The vertical singlet–triplet gap of Se₂, by partitioning

Se₂ has a bond of 2.19 Å along z. Ĥ is the Coulomb Hamiltonian of 12 electrons (56 more are frozen) in 8 orbitals: 7σg² 7σu² 8σg² 4πu⁴ 4πg² of Hartree–Fock (ROHF) in cc-pVTZ, and the virtual combination closest to the STO-3G space. Its rounded integrals define a finite-basis problem, not the continuum one. Energies are in mEh, with totals counted from E(ROHF) = −4799.782 Eh. The spin-averaged Fock levels are 7σg −985, 7σu −774, 8σg −464, 4πu −418, 4πg −184 and 8σu 209. Percentages are uncertified weights of vectors in excitations i → a of the ROHF determinant (only the largest are listed). The active orbitals are then relaxed to minimize the mean energy of the two states below (CASSCF), and keep their names.

Bound G = E(triplet) − E(singlet) between the lowest states of each spin in these orbitals (labels in D₂h), from growing sets of perturbatively selected configurations. Bounds are rounded outwards. Widths are taken from the printed bounds; other table entries, intermediate steps and diagnostics use unrounded values.

As an exception, the bounds on G come from the printed bounds on the two energies. The Ritz bound U is rounded up.

Each set starts from the heaviest configuration in its spin's lowest state, as found by an untimed diagonalization. The kept configurations give a Ritz bound U, with residual r. Replacing Ĥ's block among the others by anything smaller gives a lower bound, as a small Schur complement. Two choices are a flat floor q, and a scaled diagonal U + κ(D − U), with D each configuration's mean energy. The best q and κ are found from that whole block, and proved by Cholesky factorizations. For small r, the scaled bound is usually about U − e₂/κ, where e₂ = Σr²/(D − U) is the second-order correction.

The singlet (60 ¹Ag states) starts from another filling of 4πg². Left outside is a state that is 90% other fillings of 4πg², too low for a useful κ. With a residual norm of 230.41 and q = −23, the flat bound is 9.78 − √(32.78² + 230.41²) ≈ −223.0.
kept | ms | U | ‖r‖ | q | flat bound | e₂ | κ | scaled bound | state that limits κ
1 | 2 | 42.6 | 230 | −23 | −223.0 | – | – | – | 90% other fillings of 4πg²
3 | 1 | 4.1 | 165 | 233 | −111.4 | 35.1 | 0.56 | −83.1 | 49% 4πu² → 4πg²
5 | 1 | −7.9 | 134 | 233 | −111.1 | 18.7 | 0.57 | −83.2 | 48% 4πu² → 4πg²
11 | 1 | −19.4 | 103 | 302 | −56.7 | 9.08 | 0.66 | −34.5 | 51% 4πu² → 8σu²
17 | 2 | −24.8 | 69.0 | 303 | −47.2 | 3.93 | 0.66 | −31.7 | 56% 4πu² → 8σu²
27 | 2 | −27.9 | 35.6 | 303 | −33.3 | 0.836 | 0.70 | −29.3 | 66% 8σg² → 4πg²
With 17 kept, the scaled bound is 2.9 under the uncertified −28.757, and the flat one 18. Plain U − e₂ is no bound: with 5 kept it gives −26.6, above that −28.757.

The triplet (48 ³B₁g states) starts from ROHF's occupations. Its largest second-order terms are 40.2 (8σg 4πu → 4πg 8σu), 19.3 (4πu² → 4πg²) and 10.2 (8σg² → 8σu²). With a residual norm of 205.65 and q = 197, the flat bound is 98.91 − √(98.09² + 205.65²) ≈ −129.0.
kept | ms | U | ‖r‖ | q | flat bound | e₂ | κ | scaled bound | state that limits κ
1 | 2 | 0.9 | 206 | 197 | −129.0 | 78.1 | 0.57 | −98.7 | 57% 4πu² → 4πg²
2 | 2 | −17.2 | 165 | 327 | −90.2 | 38.1 | 0.64 | −77.5 | 88% 8σg 4πu → 4πg 8σu
5 | 2 | −26.4 | 142 | 404 | −70.8 | 24.6 | 0.73 | −60.1 | 38% 8σg 4πu → 4πg 8σu
9 | 2 | −39.9 | 102 | 527 | −58.4 | 9.45 | 0.75 | −52.8 | 38% 7σu → 8σu
14 | 2 | −44.7 | 67.9 | 527 | −53.3 | 3.81 | 0.77 | −49.9 | 34% 7σg 4πu → 4πg 8σu
22 | 2 | −47.0 | 40.6 | 544 | −50.1 | 1.33 | 0.81 | −48.8 | 45% 7σu 8σg 4πu → 4πg 8σu²
With 14 kept, the scaled bound is 1.6 under the uncertified −48.270, and the flat one 5.0. Ignoring the signs outside the kept 14, as Gershgorin's discs do, would cut κ from 0.77 to 0.41.

Factorizations show that no other symmetry of either spin in this space falls below its bound. Row by row, with the better lower bound, G lies in [−141.3, 223.9], [−81.6, 65.9], [−52.2, 56.8], [−33.4, −5.4], [−25.1, −13.0] and [−20.9, −17.7]. The last is [−0.569, −0.481] eV, with a width of 16% of the uncertified |G| = 19.51 mEh. In this space the triplet is lower, as row 4 is the first to show.

Varying Se–Se, with new orbitals and about 45% kept:
Se–Se | singlet | energy | triplet | energy | G
1.90 Å | ¹Ag, 96% other fillings of 4πg² | [32.70, 33.35] | ³B₁g, 97% ROHF's occupations | [9.1, 10.6] | [−24.25, −22.10]
2.19 Å | ¹Ag, 91% other fillings of 4πg² | [−29.3, −27.9] | ³B₁g, 93% ROHF's occupations | [−48.8, −47.0] | [−20.9, −17.7]
2.60 Å | ¹Ag, 79% other fillings of 4πg² | [−8.7, −3.7] | ³B₁g, 86% ROHF's occupations | [−18.4, −16.8] | [−14.7, −8.1]
3.00 Å | ¹Ag, 60% other fillings of 4πg² | [−45.1, 28.6] | ³B₁g, 70% ROHF's occupations | [23.4, 24.9] | [−5.2, 70.0]
3.50 Å | ¹Ag, 36% other fillings of 4πg² | [−114.4, 43.2] | ³B₁u, 51% 4πu → 4πg | [23.5, 46.9] | [−19.7, 161.3]

So G rises at each step up to 3.00 Å.